A particle in a convex heptagon

The vertices are A(0, 0), B(2, 0), C(8, 3), D(8, 6), E(7, 7), F(1, 7) and G(0, 4). Bound the lowest eigenvalue λ of the continuum −∇² with hard walls.

Bounds are rounded outwards (lower ones down, upper ones up), and mean energies are rounded up. Gaps and errors come from the printed bounds.

Each side has a linear function d that vanishes on it, and a point's distance from it is d/|∇d|.

side | function | length | value at (4, 4) | length/distance
AB | d₁ = y | 2 | 4 | 1/2
BC | d₂ = 2y + 2 − x | 3√5 | 6 | 5/2
CD | d₃ = 8 − x | 3 | 4 | 3/4
DE | d₄ = 14 − x − y | √2 | 6 | 1/3
EF | d₅ = 7 − y | 6 | 3 | 2
FG | d₆ = 3x + 4 − y | √10 | 12 | 5/6
GA | d₇ = x | 4 | 4 | 1

The area is S = 45, the perimeter P = 26.285, and the last column adds up to Q = 7.9167. As 3d₂ + 5d₅ + d₆ = 45, the inradius is R ≤ 45/(3√5 + 5 + √10) ≤ 3.027. With j = 2.4048255… the first zero of J₀, the classical inequalities for convex regions give:

name | inequality | bound
Hersch | λ ≥ (π/2R)² | 0.2692
Makai | λ ≥ (πP/4S)² | 0.2104
Faber–Krahn | λ ≥ πj²/S | 0.4037
Pólya–Szegő | λ ≤ j²Q/2S | 0.5088
Pólya | λ ≤ (πP/2S)² | 0.8419

Next, |∇ψ|² = (1/10)(∂xψ − 2∂yψ)² + (5/6)(∂xψ)² + (1/15)(∂xψ + 3∂yψ)². The longest chords in these directions are 3×(1, −2) (between F and (4, 1)), 8×(1, 0) (between G and (8, 4)) and (7/3)×(1, 3) (between B and (13/3, 7)). On a chord t×v, the squared derivative along v costs at least π²/t², so λ ≥ π²(1/90 + 5/384 + 3/245) ≥ 0.3590.

Barta's bound is the infimum of −∇²φ/φ for a positive φ. With φ = d₁^0.3 d₂^0.7 d₃^0.6 d₄^0.1 d₅^0.9 d₆^0.2 d₇^0.8 that ratio is

0.21/d₁² + 1.05/d₂² + 0.24/d₃² + 0.18/d₄² + 0.09/d₅² + 1.6/d₆² + 0.16/d₇² − 0.84/(d₁d₂) + 0.06/(d₁d₄) + 0.54/(d₁d₅) + 0.12/(d₁d₆) − 0.84/(d₂d₃) + 0.14/(d₂d₄) + 2.52/(d₂d₅) + 1.4/(d₂d₆) + 1.12/(d₂d₇) − 0.12/(d₃d₄) + 0.72/(d₃d₆) + 0.96/(d₃d₇) − 0.18/(d₄d₅) + 0.08/(d₄d₆) + 0.16/(d₄d₇) − 0.36/(d₅d₆) − 0.96/(d₆d₇).

Exact Bernstein coefficients on 17 triangles show it to be at least 0.315. At (3.4, 4.1), where d = (4.1, 6.8, 4.6, 6.5, 2.9, 10.1, 3.4), it is 0.3159. This bound is below Faber–Krahn's.

Crouzeix–Raviart elements prove λ₂ ≥ 0.928, so Temple's bound is mean − variance/(0.928 − mean). The trial states are d₁d₂d₃d₄d₅d₆d₇ times a polynomial. The mean energy and variance below belong to the polynomial that is best for Temple, and Rayleigh's upper bound has its own.

degree | terms | mean | variance | Temple | Rayleigh | gap/Rayleigh | time
0 | 1 | 0.4820 | 0.09635 | 0.2659 | 0.4820 | 45% | 8 ms
1 | 3 | 0.51342 | 0.08153 | 0.3167 | 0.4817 | 34% | 10 ms
2 | 6 | 0.5095 | 0.0710 | 0.3398 | 0.4690 | 28% | 10 ms
4 | 15 | 0.50614 | 0.05803 | 0.3685 | 0.4634 | 20% | 10 ms
6 | 28 | 0.5080 | 0.0494 | 0.3903 | 0.4617 | 15% | 20 ms
8 | 45 | 0.5095 | 0.0448 | 0.4024 | 0.46092 | 13% | 50 ms

Lehmann–Goerisch with 861 quintic finite-element functions gives 0.4602334 ≤ λ ≤ 0.4602338. Measured from the latter, Temple's error at degree 8 is about 84 times Rayleigh's. At G, with 161.6°, ψ grows as r^1.11, but these polynomials as r².